A moment hierarchy for spins 1 on a fullerene cage of 12 pentagons and 8 hexagons

All 36 sites have spin s = 1. H = Σ J Sᵢ·Sⱼ over 54 bonds:
J = 1 on the path 1–2–…–36, 1–6, 1–18, 2–16, 3–14, 4–11, 5–9, 7–20, 8–22, 10–23, 12–25, 13–27, 15–29, 17–30, 19–31, 21–36, 24–35, 26–34, 28–33, 32–36
It has 1.5×10¹⁷ states and 12 site symmetries. Enclose its ground-state energy E₀.

Bounds are rounded outwards (lower ones down, upper ones up). Gaps and percentages come from the printed bounds.

Luttinger–Tisza. As a matrix, J + diag(μ) ⪰ 0 for μ = 2.72 on {1,6,23,24,28,29}, 2.3 on {2,5,7,10,15,18,22,25,27,30,33,35}, 2.88 on {3,4,11,12,13,14,19,20,21,31,32,36} and 2.02 on {8,9,16,17,26,34}. Then H + ½Σ μSᵢ² is a sum of squares, and E₀ ≥ −½Σ μ s(s+1) = −½(6×2.72×2 + 12×2.3×2 + 12×2.88×2 + 6×2.02×2) ≥ −90.600. With s² instead, unentangled states have ⟨H⟩ ≥ −45.300.

Or split H into solvable pieces and their symmetry images, and add up the minima. S(A) sums the spins on the sites A:
  0.5 S₁·S(2,6,18) ≥ −0.5×1×(3 + 1) = −2 [6 images]
  0.5 S₂·S(1,3,16) ≥ −0.5×1×(3 + 1) = −2 [12 images]
  0.5 S₃·S(2,4,14) ≥ −0.5×1×(3 + 1) = −2 [12 images]
  0.5 S₈·S(7,9,22) ≥ −0.5×1×(3 + 1) = −2 [6 images]
Pairs in several pieces get their full J: 2×0.5 = 1 on 1–2, 1–6, 2–3, 2–16, 3–4, 3–14, 8–9 (and pairs equivalent by symmetry). So E₀ ≥ −6×2 − 12×2 − 12×2 − 6×2 = −72. Luttinger–Tisza's optimum would make 0.5 S₃·S(2,4,14) ≈ −2.88, below its minimum.

Singlets on 1–6, 2–16, 3–14, 4–11, 5–9, 7–20, 8–22, 10–23, 12–25, 13–27, 15–29, 17–30, 18–19, 21–36, 24–35, 26–34, 28–33, 31–32 give E₀ ≤ −18×2 = −36.

Matrix-product states of spin 0 keeping 10, 30, 100 and 300 multiplets (98 s) certify E₀ ≤ −56.276, −57.974, −58.654 and −58.823. From below, minimize ⟨H⟩ over moments that obey ⟨O†O⟩ ≥ 0 for O in a growing span of operators, and two commutator conditions that any ground state meets. Quadratics are Sᵢ·Sⱼ, Sᵢ×Sⱼ and the symmetric traceless tensors SᵢᵃSⱼᵇ (also with i = j). Gaps are relative to the best trial energy, −58.823:
  the identity and the 36 spins, which is Luttinger–Tisza with the best μ (64 moments, <0.1 s): E₀ ≥ −90.576, gap 54%
  + quadratics on the 54 bonds (679 moments, 0.6 s): E₀ ≥ −63.122, gap 7.3%
  + ⟨[H, Sᵢ·Sⱼ×Sₖ]⟩ = 0 on connected sites, where it needs no new moments (679 moments, 0.5 s): no equation qualifies yet, so no gain
  + ⟨[O†, [H, O]]⟩ ≥ 0 on bonds (689 moments, 0.8 s): no gain at this precision
So −1.7534 ≤ E₀/36 ≤ −1.6339. Entanglement gains at least −45.3 + 58.823 = 13.523, and the enclosure's width, 4.299, is 32% of that.

The quadratics gain 27.454 in reaching −63.122. That bound falls to −68.526 (20% of the gain lost) without Sᵢ·Sⱼ, falls to −86.686 (86% of the gain lost) without Sᵢ×Sⱼ and barely changes without the tensors.

Uncertified mean ⟨Sᵢ·Sⱼ⟩ in the last relaxation (trial state in brackets), for 90 of the 630 pairs:
  distance 1: −1.182 (−1.120) on 12 pairs like 1–2, −1.270 (−1.226) on 3 pairs like 1–6, −1.205 (−1.189) on 12 pairs like 2–3, −1.021 (−0.774) on 12 pairs like 2–16, −1.277 (−1.212) on 6 pairs like 3–4, −1.169 (−1.138) on 6 pairs like 3–14, −1.249 (−1.351) on 3 pairs like 8–9
  distance 2: 0.819 (0.802) on 12 pairs like 1–3
  distance 3: −0.778 (−0.764) on 12 pairs like 1–4
  distance 4: −0.340 (−0.542) on 12 pairs like 1–10
The pieces' gap of 22% arises as the trial state's unrounded correlations give 0.5 S₁·S(2,6,18) ≈ −1.73 against −2, 0.5 S₂·S(1,3,16) ≈ −1.54 against −2, 0.5 S₃·S(2,4,14) ≈ −1.77 against −2 and 0.5 S₈·S(7,9,22) ≈ −1.45 against −2.

With ⟨H⟩ at most the trial energy, quadratics and commutators certify that in any ground state ⟨Sᵢ·Sⱼ⟩, averaged over the 12 pairs like 2–16, is in [−1.495, −0.158], out of [−2, 1]. Likewise S(S+1) ≤ 166.4, so the total spin is at most 12.